Handy–Bessis bounds for a superconducting island with Josephson energy −5 cos φ + 0.8 sin 3φ

A superconducting island has H = 4n² + V in units of its charging energy e²/2C, with V = −5 cos φ + 0.8 sin 3φ. The phase φ has period 2π, and n = −i d/dφ counts Cooper pairs, with no cut-off. V has a local minimum of −5.40 at φ ≈ −0.301; a local maximum of 5.40 at φ ≈ 2.84. Bound the lowest level, E₀.

Bounds, including derived ones, are rounded outwards (lower ones down, upper ones up). Widths come from the printed numbers.

The lowest state has no node, so cₜ = ∫ψ cos tφ dφ and sₜ = ∫ψ sin tφ dφ are the moments of a positive measure. For a test function h, (H − E)h = R with
  R = −4h″ + (−5 cos φ + 0.8 sin 3φ − E)h.
At E = E₀, ∫Rψ dφ = 0. Taking h = cos tφ and sin tφ gives
  −2.5cₜ₊₁ + [4t² − E]cₜ − 2.5cₜ₋₁ + 0.4sₜ₊₃ − 0.4sₜ₋₃ = 0
  −0.4cₜ₊₃ + 0.4cₜ₋₃ − 2.5sₜ₊₁ + [4t² − E]sₜ − 2.5sₜ₋₁ = 0
With c₀ = 1, in terms of E, c₁, s₁, c₂, s₂ and c₃,
  s₃ = 1.25E + 6.25c₁
  c₄ = 10s₁ − 2.5Es₁ + c₂ − 6.25s₂
  s₄ = 6.25 − 10c₁ + 2.5Ec₁ + 6.25c₂ − s₂
  c₅ = (−125E − 609c₁ − 100s₁ + 640s₂ − 40Es₂)/16
  s₅ = 6.25c₁ − s₁ − 40c₂ + 2.5Ec₂ + 6.25c₃

Their Toeplitz matrix must be positive. Where that fails, some h has R > 0, which the integral above forbids at E₀. At E = −2.5,
  h = 1670 + 1300 cos φ − 80 sin φ + 200 cos 2φ − 40 sin 2φ + cos 3φ − 40 sin 3φ
  h″ = −1300 cos φ + 80 sin φ − 800 cos 2φ + 160 sin 2φ − 9 cos 3φ + 360 sin 3φ
  R = 909 − 416 cos φ − 340 sin φ + 415.5 cos 2φ + 80 sin 2φ − 461.5 cos 3φ − 104 sin 3φ + 29.5 cos 4φ + 620 sin 4φ + 16 cos 5φ + 80 sin 5φ + 16 cos 6φ + 0.4 sin 6φ
R is positive, with minimum 36 at φ ≈ 1.21. As h > 0 too, the local energy E + R/h exceeds E, and E₀ > −2.5 (Barta).
At E = −1.7,
  h = −1500 − 1400 cos φ − 60 sin φ − 200 cos 2φ + 40 sin 2φ − cos 3φ + 30 sin 3φ
  h″ = 1400 cos φ + 60 sin φ + 800 cos 2φ − 160 sin 2φ + 9 cos 3φ − 270 sin 3φ
  R = 962 + 36 cos φ − 522 sin φ − 61.5 cos 2φ + 223 sin 2φ + 462.3 cos 3φ − 169 sin 3φ + 26.5 cos 4φ − 635 sin 4φ − 16 cos 5φ − 80 sin 5φ − 12 cos 6φ − 0.4 sin 6φ
R is positive, with minimum 120 at φ ≈ −1.11. Here h < 0, so the local energy E + R/h is below E, and E₀ < −1.7.
The table has the best bounds found as more moments are used, each with an exactly checked h. Diagonalization guides the search for E. The interval's width is relative to the first excitation energy, E₁ − E₀ ≈ 5.64.

moments up to | matrix size | E₀ | width | seconds
harmonic 4 | 5 | [−3.8, 0.1] | 0.69 | 0.02
harmonic 6 | 7 | [−2.43, −1.87] | 0.099 | 0.02
harmonic 8 | 9 | [−2.172, −2.156] | 0.0028 | 0.03
harmonic 10 | 11 | [−2.16408, −2.16372] | 6.4×10⁻⁵ | 0.05
harmonic 12 | 13 | [−2.1639022, −2.1638952] | 1.2×10⁻⁶ | 0.08
harmonic 14 | 15 | [−2.16389877, −2.16389871] | 1.1×10⁻⁸ | 0.1

E₀ is concave in the coefficient of sin 3φ in V, with slope ⟨sin 3φ⟩. The same method gives E₀ ≥ −2.1613634 at 0.7 and E₀ ≥ −2.1667719 at 0.9. The chords to E₀ ≤ −2.16389871 at 0.8 put ⟨sin 3φ⟩ in [−0.0288, −0.0253], and diagonalization gives −0.0270.

Perturbation theory about the free island multiplies its lowest state by 1 + h₁ + h₂ + …, with
  h₁ = (225 cos φ − 4 sin 3φ)/180
  h₂ = (50625 cos 2φ − 9000 sin 2φ − 2250 sin 4φ − 16 cos 6φ)/259200
Its energy term vanishes at orders 3 and 5. Its partial sums, of the terms as rounded, compare with the best bounds on E₀ as follows.

order | energy term | sum | (sum − nearer bound)/(E₁ − E₀)
0 and 1 | 0 | 0 | 0.38
2 | −5641/1800 ≈ −3.134 | −3.134 | −0.17
4 | ≈ 2.132 | −1.002 | 0.21
6 | ≈ −3.066 | −4.068 | −0.34

Let E* be the lowest level for V = −2.5 cos φ + 0.8 sin 3φ. With test functions h,
  R = −4h″ + (−2.5 cos φ + 0.8 sin 3φ − E)h
  −1.25cₜ₊₁ + [4t² − E]cₜ − 1.25cₜ₋₁ + 0.4sₜ₊₃ − 0.4sₜ₋₃ = 0
  −0.4cₜ₊₃ + 0.4cₜ₋₃ − 1.25sₜ₊₁ + [4t² − E]sₜ − 1.25sₜ₋₁ = 0
  s₃ = 1.25E + 3.125c₁
  c₄ = 10s₁ − 2.5Es₁ + c₂ − 3.125s₂
  s₄ = 3.125 − 10c₁ + 2.5Ec₁ + 3.125c₂ − s₂
At E = −2,
  h = 2.3 + cos φ
  h″ = −cos φ
  R = 3.35 + 0.25 cos φ − 1.25 cos 2φ + 0.4 sin 2φ + 1.84 sin 3φ + 0.4 sin 4φ
R is positive, with minimum 0.30 at φ ≈ −0.431. Also h > 0, so E* > −2.
At E = −0.4,
  h = −8400 − 5000 cos φ − 400 cos 2φ + 100 sin 2φ − cos 3φ + 200 sin 3φ
  h″ = 5000 cos φ + 1600 cos 2φ − 400 sin 2φ + 9 cos 3φ − 1800 sin 3φ
  R = 2970 − 460 cos φ − 285 sin φ − 308.75 cos 2φ − 610 sin 2φ + 463.6 cos 3φ + 435 sin 3φ + 1.25 cos 4φ − 2250 sin 4φ − 40 cos 5φ − 160 sin 5φ − 80 cos 6φ − 0.4 sin 6φ
R is positive, with minimum 36 at φ ≈ 0.406. Here h < 0, so the local energy E + R/h is below E, and E* < −0.4.
Moments up to harmonic 14 put E* in [−0.69091051, −0.69091045], and E* − E₀ in [1.47298820, 1.47298832].